Free energy of the Ising ferromagnet on a two-dimensional net with coordination 4 and 6

The infinite net has sites A, B, C and D in each cell (x,y). The bonds are A–A(0,1), A–B, A–D(0,−1), B–C, B–D(1,0), B–D(1,−1), C–C(0,1), C–D, D–D(0,1) and their translates, where a bare letter means cell 0. Each site has a spin + or −, and δᵢⱼ is 1 for equal spins and 0 otherwise. The Boltzmann weight has a factor (3/2)^δᵢⱼ for each bond. Up to a shift of the energy's zero, that is H = −ΣJσᵢσⱼ with βJ = 0.203. Z sums these weights on a box of N sites with free boundaries. Bound p = lim (ln Z)/N, which is −βf per site.

Bounds are rounded outwards (lower ones down, upper ones up). Gaps and percentages come from the printed numbers.

The best product state found is uniform. By Gibbs–Bogoliubov, p is at least any state's entropy plus its mean log weight, here ln 2 + (9/8) ln(3/2), so p ≥ 1.1492.

Order the sites by y, then x, then letter, and write the weight as a product of one factor W per site, which depends on that site and on a few earlier ones, its shield. Summing over the last site turns its W into a number R(shield), and so on backwards, so each site multiplies Z by between min R and max R. Moving a positive factor from some sites in one W to their translates in another leaves p unchanged, and can make R more even. Each site is numbered 0, and its shield 1, 2, … is the first k of its list, but always includes those before the semicolon, with which it interacts.
A: D(0,−1), A(0,−1); D(1,−1), B(−1,0), C(0,−1), C(1,−1), D(−1,0), D(2,−1), C(−1,0), A(−1,0)
B: A, D(1,−1); C(0,−1), B(−1,0), D(0,−1), C(1,−1), D(2,−1), A(1,−1), D(−1,0), C(−1,0)
C: B, C(0,−1); B(−1,0), D(0,−1), A, D(−1,0), D(1,−1), C(−1,0), A(−1,0), C(1,−1)
D: C, B(−1,0), D(0,−1); A, D(−1,0), C(−1,0), A(−1,0), D(1,−1), B, C(1,−1)
Shield states are listed up to reversing all spins.

With nothing moved, only the sites that interact with site 0 matter.
A: W = (3/2)^(δ₀₁ + δ₀₂), so R(++) = 9/4 + 1 = 13/4, R(+−) = 2×3/2 = 3.
B: W = (3/2)^(δ₀₁ + δ₀₂), so R(++) = 9/4 + 1 = 13/4, R(+−) = 2×3/2 = 3.
C: W = (3/2)^(δ₀₁ + δ₀₂), so R(++) = 9/4 + 1 = 13/4, R(+−) = 2×3/2 = 3.
D: W = (3/2)^(δ₀₁ + δ₀₂ + δ₀₃), so R(+++) = 27/8 + 1 = 35/8, R(++−) = R(+−+) = R(+−−) = 9/4 + 3/2 = 15/4.
Hence 3 × 3 × 3 × 15/4 ≤ e^(4p) ≤ 13/4 × 13/4 × 13/4 × 35/8, and 1.154 ≤ p ≤ 1.253.

At k = 3, move factors from 1,2 of B to 0,3 of A; 1,2 of C to 0,3 of B; 2,3 of D to 0,2 of B and 1,2 of D to 0,3 of C.
A: W = (3/2)^(δ₀₁ + δ₀₂) · (12/11)^δ₀₃, so R(+++) = 27/11 + 1 = 38/11, R(++−) = 9/4 + 12/11 = 147/44, R(+−+) = R(+−−) = 18/11 + 3/2 = 69/22.
B: W = (3/2)^(δ₀₁ + δ₀₂) · (11/12)^δ₁₂ · (15/14)^δ₀₃ · (13/12)^δ₀₂, so R(+++) = 2.394 + 0.917 = 3.311, R(++−) = 2.2344 + 0.9821 ≈ 3.217, R(+−+) = 1.607 + 1.625 = 3.232, R(+−−) = 1.500 + 1.741 = 3.241.
C: W = (3/2)^(δ₀₁ + δ₀₂) · (14/15)^δ₁₂ · (13/12)^δ₀₃, so R(+++) = 91/40 + 14/15 = 77/24, R(++−) = 21/10 + 91/90 = 28/9, R(+−+) = R(+−−) = 13/8 + 3/2 = 25/8.
D: W = (3/2)^(δ₀₁ + δ₀₂ + δ₀₃) · (12/13)^(δ₁₂ + δ₂₃), so R(+++) = 486/169 + 144/169 = 630/169, R(++−) = R(+−−) = 27/13 + 18/13 = 45/13, R(+−+) = 9/4 + 3/2 = 15/4.
Hence, rounding outwards, 69/22 × 3.216 × 28/9 × 45/13 ≤ e^(4p) ≤ 38/11 × 3.311 × 77/24 × 15/4, and 1.171 ≤ p ≤ 1.232.

At k = 4, move factors from 1,2 of A to 0,4 of D; 1,2 of B to 0,3 of A; 1,2 of C to 0,3 of B; 2,4 of C to 1,0 of D; 2,3 of D to 0,2 of B; 1,2 of D to 0,3 of C and 1,3 of D to 0,4 of C.
A: W = (3/2)^(δ₀₁ + δ₀₂) · (14/15)^δ₁₂ · (13/12)^δ₀₃, so R(++++) = R(+++−) = 91/40 + 14/15 = 77/24, R(++−+) = R(++−−) = 21/10 + 91/90 = 28/9, and otherwise R = 25/8.
B: W = (3/2)^(δ₀₁ + δ₀₂) · (12/13)^(−δ₀₃ + δ₁₂) · (14/13)^δ₀₂, so R(++++) = R(+++−) = 63/26 + 12/13 = 87/26, R(++−+) = R(++−−) = 378/169 + 1 = 547/169, R(+−++) = R(+−+−) = 13/8 + 21/13 = 337/104, R(+−−+) = R(+−−−) = 3/2 + 7/4 = 13/4.
C: W = (3/2)^(δ₀₁ + δ₀₂) · (12/13)^(−δ₀₄ + δ₁₂) · (32/33)^δ₂₄ · (14/13)^δ₀₃, so R(++++) = 3.245, R(+++−) = 3.237, R(++−+) = 3.146, R(++−−) = 3.154, R(+−++) = 1.750 + 1.500 = 3.250, R(+−+−) = 1.566 + 1.576 = 3.142, R(+−−+) = 3.240, R(+−−−) = 3.152.
D: W = (3/2)^(δ₀₁ + δ₀₂ + δ₀₃) · (15/14)^δ₀₄ · (33/32)^δ₀₁ · (13/14)^(δ₁₂ + δ₂₃) · (12/13)^δ₁₃, so R(++++) = 2.968 + 0.796 = 3.764, R(+++−) = 2.770 + 0.853 = 3.623, R(++−+) = 3.701, R(++−−) = 3.647, R(+−++) = 3.679, R(+−+−) = 3.625, R(+−−+) = 3.628, R(+−−−) = 3.675.
Hence, rounding outwards, 28/9 × 547/169 × 3.142 × 3.622 ≤ e^(4p) ≤ 77/24 × 87/26 × 3.250 × 3.764, and 1.185 ≤ p ≤ 1.220.

Next, arbitrary moved factors are optimized for each side separately, the lower one by a local search. The upper bound is then the Markov entropy decomposition, which replaces the entropy per site by that of a site given its shield. Gaps are relative to Δ = p − 1.1493, the gain over uniformly random states, which is 0.0496 at the midpoint of the best bounds.
k | shield states | p ≥ | p ≤ | gap/Δ | time
2 | 10 | 1.154 | 1.242 | 177% | 0.05 s
3 | 16 | 1.174 | 1.227 | 107% | 0.07 s
4 | 32 | 1.189 | 1.211 | 44% | 0.07 s
5 | 64 | 1.193 | 1.205 | 24% | 0.08 s
6 | 128 | 1.1951 | 1.2029 | 16% | 0.1 s
7 | 256 | 1.1969 | 1.2009 | 8.1% | 0.1 s
8 | 512 | 1.1976 | 1.2001 | 5.0% | 0.2 s
9 | 1,024 | 1.1983 | 1.1994 | 2.2% | 0.7 s
10 | 2,048 | 1.19850 | 1.19920 | 1.4% | 5 s

The Bethe approximation, 1.1952, lies 6.7% of Δ below the best lower bound. At k = 8, the upper bound is 1.253 with nothing moved, no better with one-site factors, 1.2003 with pairs, no better with triples and 1.2001 with four-site factors, as with all factors.

The local distribution that attains the k = 10 upper bound has, uncertified, ⟨δᵢⱼ⟩ = 0.617, against 0.500 in the product state. With the weight (3/2)^(δᵢⱼ) changed to w^(δᵢⱼ), the bounds on p are these.
w | product state ≥ | k = 8 ≥ | k = 8 ≤
8/7 | 0.843 | 0.848456 | 0.848479
5/4 | 0.944 | 0.95852 | 0.95871
4/3 | 1.016 | 1.04078 | 1.04134
3/2 | 1.149 | 1.1976 | 1.2001
5/3 | 1.287 | 1.3458 | 1.3528
2 | 1.617 | 1.636 | 1.652
3 | 2.481 | 2.48302 | 2.48364